A ladder of bounds on the lowest ¹Σ⁺, ³Σ⁺ and ³Π levels of LiHe₂H⁶⁺ (line with spacings R, 2R/3 and R, R = 1.25 bohr)

Two electrons move in the continuum around fixed nuclei: He(1), He(2), Li and H lie on a line in that order, with spacings R, 2R/3 and R, where R = 1.25. In atomic units Ĥ = h₁ + h₂ + 1/r₁₂, with h = −∇²/2 − 2/r_He(1) − 2/r_He(2) − 3/r_Li − 1/r_H. Energies omit the nuclear repulsion, 6/0.8333 + 3/1.25 + 4/1.25 + 2/2.0833 + 6/2.0833 + 2/3.3333 ≈ 17.240. The point group is C∞v, of whose rotations about the z axis only multiples of 45° are used to sort the states. In each of the sectors ¹Σ⁺ (totally symmetric), ³Σ⁺ and ³Π (transforming like x), the levels are E₀ ≤ E₁ ≤ …, with each multiplet counted once. Enclose E₀.

Bounds are rounded outwards (lower ones and ρ down, upper ones up). Percentage gaps come from the printed numbers.

The simplest bound unites the centres. With the hydrogen-like g_A = −∇²/2 − 8/r_A, h = (1/4)g_He(1) + (1/4)g_He(2) + (3/8)g_Li + (1/8)g_H, so dropping the repulsion and filling each g's shells gives at least −64 for singlets (1s²) and −40 for triplets (1s 2s). The states of h below −2.25 are counted by the eigenvalues above 1 of its Birman–Schwinger kernel. Expanding that in 1540 Sturmians, with a bound on the rest, shows that eigenvalue number 16 is at most 0.958, so there are only 15: 7×σ + 3×π + δ. Gaussian orbitals |i⟩ approximate those, and 4×σ + 2×π more allow for correlation. Bounds on their residuals prove h ≥ Σ eᵢ|i⟩⟨i| − 2.25(1 − P), where P projects on all 23. These are the main ones used below, with their radius about the centre of charge, their mean inverse distance from each kind of centre (which shows where they sit) and their e:

orbital | √⟨r²⟩ | ⟨1/r_He(1)⟩ | ⟨1/r_He(2)⟩ | ⟨1/r_Li⟩ | ⟨1/r_H⟩ | e
1σ | 0.698 | 0.54 | 1.58 | 2.78 | 0.71 | −8.899
2σ | 1.00 | 1.05 | 1.79 | 1.33 | 0.54 | −6.296
3σ | 1.52 | 1.78 | 1.11 | 0.78 | 0.50 | −4.848
1π | 1.23 | 0.56 | 0.99 | 1.01 | 0.55 | −4.299
4σ | 1.8 | 0.53 | 0.67 | 1.08 | 1.13 | −3.869
5σ | 1.8 | 0.49 | 0.84 | 0.69 | 0.74 | −3.218
2π | 1.8 | 0.67 | 0.70 | 0.68 | 0.51 | −3.096
3π | 2.4 | 0.42 | 0.58 | 0.57 | 0.47 | −2.417

¹Σ⁺ has 11·12/2 (σ⊗σ) + 5·6/2 (π⊗π) + 1·2/2 (δ⊗δ) = 82 configurations. ³Σ⁺ has 11·10/2 (σ⊗σ) + 5·4/2 (π⊗π) = 65 configurations. ³Π has 11·5 (σ⊗π) + 5·1 (π⊗δ) = 60 configurations. Without repulsion a configuration has its bare energy, the sum of its e. A state with an electron outside P is only known to lie above −8.899 − 2.25 = −11.149, a ceiling on every bound from these orbitals. Bazley's projection restores part of the repulsion: by Cauchy–Schwarz, 1/r₁₂ is at least the operator that is (Q r₁₂ Q)⁻¹ on a set Q of configurations and 0 elsewhere, so that replacement lowers every level.

Alone in Q, a configuration is lifted by 1/⟨r₁₂⟩, which is less than its true ⟨1/r₁₂⟩, while the others stay at their bare energies. The lowest few are:

sector | configuration | bare | ⟨r₁₂⟩ | bare + 1/⟨r₁₂⟩ | ⟨1/r₁₂⟩
¹Σ⁺ | (1σ)² | −8.899 − 8.899 = −17.798 | 0.7512 | −16.47 | 1.79
¹Σ⁺ | 1σ 2σ | −8.899 − 6.296 = −15.195 | 1.060 | −14.25 | 1.39
¹Σ⁺ | 1σ 3σ | −8.899 − 4.848 = −13.747 | 1.692 | −13.16 | 0.856
¹Σ⁺ | 1σ 4σ | −8.899 − 3.869 = −12.768 | 1.562 | −12.13 | 0.923
³Σ⁺ | 1σ 2σ | −8.899 − 6.296 = −15.195 | 1.324 | −14.44 | 0.888
³Σ⁺ | 1σ 3σ | −8.899 − 4.848 = −13.747 | 1.753 | −13.18 | 0.690
³Σ⁺ | 1σ 4σ | −8.899 − 3.869 = −12.768 | 1.596 | −12.14 | 0.734
³Σ⁺ | 1σ 5σ | −8.899 − 3.218 = −12.117 | 1.748 | −11.54 | 0.670
³Π | 1σ 1π | −8.899 − 4.299 = −13.198 | 1.332 | −12.45 | 0.883
³Π | 1σ 2π | −8.899 − 3.096 = −11.995 | 1.823 | −11.45 | 0.649
³Π | 1σ 3π | −8.899 − 2.417 = −11.316 | 2.304 | −10.88 | 0.540
³Π | 2σ 1π | −6.296 − 4.299 = −10.595 | 1.517 | −9.94 | 0.777

With Q made of all configurations of the lowest orbitals (14 s in all), each sector's first two levels are bounded as follows:

orbitals | size of Q in ¹Σ⁺ | E₀ ≥ | E₁ ≥ | size of Q in ³Σ⁺ | E₀ ≥ | E₁ ≥ | size of Q in ³Π | E₀ ≥ | E₁ ≥
1 | 1 | −16.467 | −15.195 | 0 | −15.195 | −13.747 | 0 | −13.198 | −11.995
2 | 3 | −16.431 | −14.207 | 1 | −14.440 | −13.747 | 0 | −13.198 | −11.995
3 | 6 | −16.418 | −14.168 | 3 | −14.408 | −13.132 | 0 | −13.198 | −11.995
5 | 7 | −16.408 | −14.168 | 3 | −14.408 | −13.132 | 3 | −12.446 | −11.995
7 | 16 | −16.368 | −14.140 | 10 | −14.395 | −13.121 | 5 | −12.438 | −11.995
15 | 35 | −16.358 | −14.131 | 24 | −14.388 | −13.102 | 24 | −12.407 | −11.430
19 | 56 | −16.296 | −14.095 | 42 | −14.379 | −13.092 | 40 | −12.390 | −11.399
23 | 82 | −16.261 | −14.078 | 65 | −14.365 | −13.069 | 60 | −12.374 | −11.395

For a normalized ψ of K symmetrized correlated Gaussians, λ = ⟨Ĥ⟩ is an upper bound and r = (Ĥ − λ)ψ is the residual. If λ < ρ ≤ E₁, then (Ĥ − E₀)(Ĥ − ρ) ≥ 0, which gives Temple's E₀ ≥ λ − ‖r‖²/(ρ − λ). Even with half its kinetic energy, h is certified to stay above −14.8. So with T the electrons' kinetic energy and any s > 0, Ĥ + c ≥ (T + s)/2 for c = 29.6 + s/2. Dividing the product by Ĥ + c discounts the residual's short wavelengths, and gives the weighted bound E₀ ≥ λ − μ(ρ + c)/(ρ − λ) for a certified μ ≥ 2⟨r|(T + s)⁻¹|r⟩. Both norms are rounded up far enough to cover the rounding of λ.

¹Σ⁺ has ρ = −14.078, s = 5 and c = 32.1:

K | λ | ‖r‖² | μ | Temple's bound | weighted bound | seconds
4 | −15.967 | 27.6 | 0.284 | −30.6 | −18.677 | 0.07
8 | −16.087 | 21.0 | 0.114 | −26.6 | −17.110 | 0.2
16 | −16.128 | 13.0 | 0.0311 | −22.47 | −16.402 | 0.3
32 | −16.1393 | 6.30 | 0.00703 | −19.20 | −16.2008 | 0.7
64 | −16.14182 | 2.71 | 0.000947 | −17.46 | −16.15009 | 2.4
128 | −16.142155 | 1.11 | 9.40×10⁻⁵ | −16.680 | −16.142976 | 6.9
256 | −16.1421862 | 0.379 | 8.62×10⁻⁶ | −16.326 | −16.1422615 | 27

In the last row ρ − λ = 2.0641862, so the weighted bound subtracts 8.62×10⁻⁶·18.022/2.0641862 ≤ 0.0000753.

³Σ⁺ has ρ = −13.069, s = 5 and c = 32.1:

K | λ | ‖r‖² | μ | Temple's bound | weighted bound | seconds
4 | −14.027 | 31.3 | 0.531 | −46.7 | −24.576 | 0.08
8 | −14.232 | 22.2 | 0.192 | −33.4 | −17.374 | 0.1
16 | −14.315 | 14.4 | 0.0664 | −25.9 | −15.330 | 0.3
32 | −14.341 | 7.05 | 0.0127 | −19.89 | −14.532 | 0.7
64 | −14.3464 | 3.90 | 0.00201 | −17.40 | −14.3764 | 1.9
128 | −14.34721 | 1.52 | 0.000217 | −15.54 | −14.35045 | 6.1
256 | −14.347286 | 0.427 | 2.48×10⁻⁵ | −14.682 | −14.347656 | 20

In the last row ρ − λ = 1.278286, so the weighted bound subtracts 2.48×10⁻⁵·19.031/1.278286 ≤ 0.000370.

³Π has ρ = −11.395, s = 10 and c = 34.6 (its Gaussians also reach ³Φ, which Bazley's bound puts above −11.149):

K | λ | ‖r‖² | μ | Temple's bound | weighted bound | seconds
4 | −12.205 | 16.8 | 0.166 | −33.0 | −16.961 | 0.09
8 | −12.304 | 10.9 | 0.0632 | −24.3 | −13.918 | 0.2
16 | −12.340 | 7.53 | 0.0198 | −20.31 | −12.827 | 0.5
32 | −12.350 | 3.93 | 0.00462 | −16.47 | −12.463 | 1.2
64 | −12.3529 | 2.42 | 0.00101 | −14.88 | −12.3774 | 3.4
128 | −12.35336 | 0.919 | 0.000184 | −13.313 | −12.35782 | 11
256 | −12.35342 | 0.387 | 4.64×10⁻⁵ | −12.758 | −12.35455 | 40

In the last row ρ − λ = 0.95842, so the weighted bound subtracts 4.64×10⁻⁵·23.205/0.95842 ≤ 0.00113.

Here are the lower bounds together. In brackets is each one's gap to the best upper bound, relative to the ionization energy (the ion's ground energy, from a separate trial function, less this level's upper bound: −8.898 + 16.142 = 7.244 for ¹Σ⁺, −8.898 + 14.347 = 5.449 for ³Σ⁺, −8.898 + 12.353 = 3.455 for ³Π).

method | ¹Σ⁺ | ³Σ⁺ | ³Π
united centres | −64 (661%) | −40 (471%) | −40 (800%)
bare | −17.798 (23%) | −15.195 (16%) | −13.198 (24%)
Bazley, one configuration | −16.467 (4.5%) | −14.440 (1.7%) | −12.448 (2.7%)
Bazley, 23 orbitals | −16.261 (1.6%) | −14.365 (0.33%) | −12.374 (0.60%)
Temple | −16.326 (2.5%) | −14.682 (6.1%) | −12.758 (12%)
weighted | −16.1422615 (0.0010%) | −14.347656 (0.0068%) | −12.35455 (0.033%)
E₀ ∈ | [−16.1422615, −16.1421862] | [−14.347656, −14.347286] | [−12.35455, −12.35342]

³Σ⁺ − ¹Σ⁺ is in [1.7945302, 1.7949755], and the first row whose bound on ³Σ⁺ proves that order is "bare". ³Π − ¹Σ⁺ is in [3.7876362, 3.7888415], and the first row whose bound on ³Π proves that order is "bare". Adding 17.24 for the centres puts ¹Σ⁺ above 1.097, at least 8.319 above separated ground-state Li⁺ + He²⁺ + He²⁺ + H⁺ (at most −(3 − 5/16)² ≤ −7.222, by a screened 1s² trial function). Adding 17.24 for the centres puts ³Σ⁺ above 2.892, at least 9.392 above separated ground-state Li²⁺ + He⁺ + He²⁺ + H⁺ (−9/2 − 2 = −6.5). The lowest triplet is ³Σ⁺, as the same methods give ³Π ≥ −12.35455 and at least −11.149 in every other sector. The last trial functions have these means, which are not bounds (Σ runs over the electrons, and equivalent centres are averaged):

state | kinetic energy | r₁₂ | 1/r₁₂ | Σ1/r_He(1) | Σ1/r_He(2) | Σ1/r_Li | Σ1/r_H
¹Σ⁺ | 7.564 | 0.867 | 1.520 | 1.141 | 3.251 | 5.020 | 1.382
³Σ⁺ | 7.691 | 1.47 | 0.800 | 1.777 | 3.126 | 3.937 | 1.222
³Π | 6.227 | 1.46 | 0.801 | 1.117 | 2.489 | 3.645 | 1.232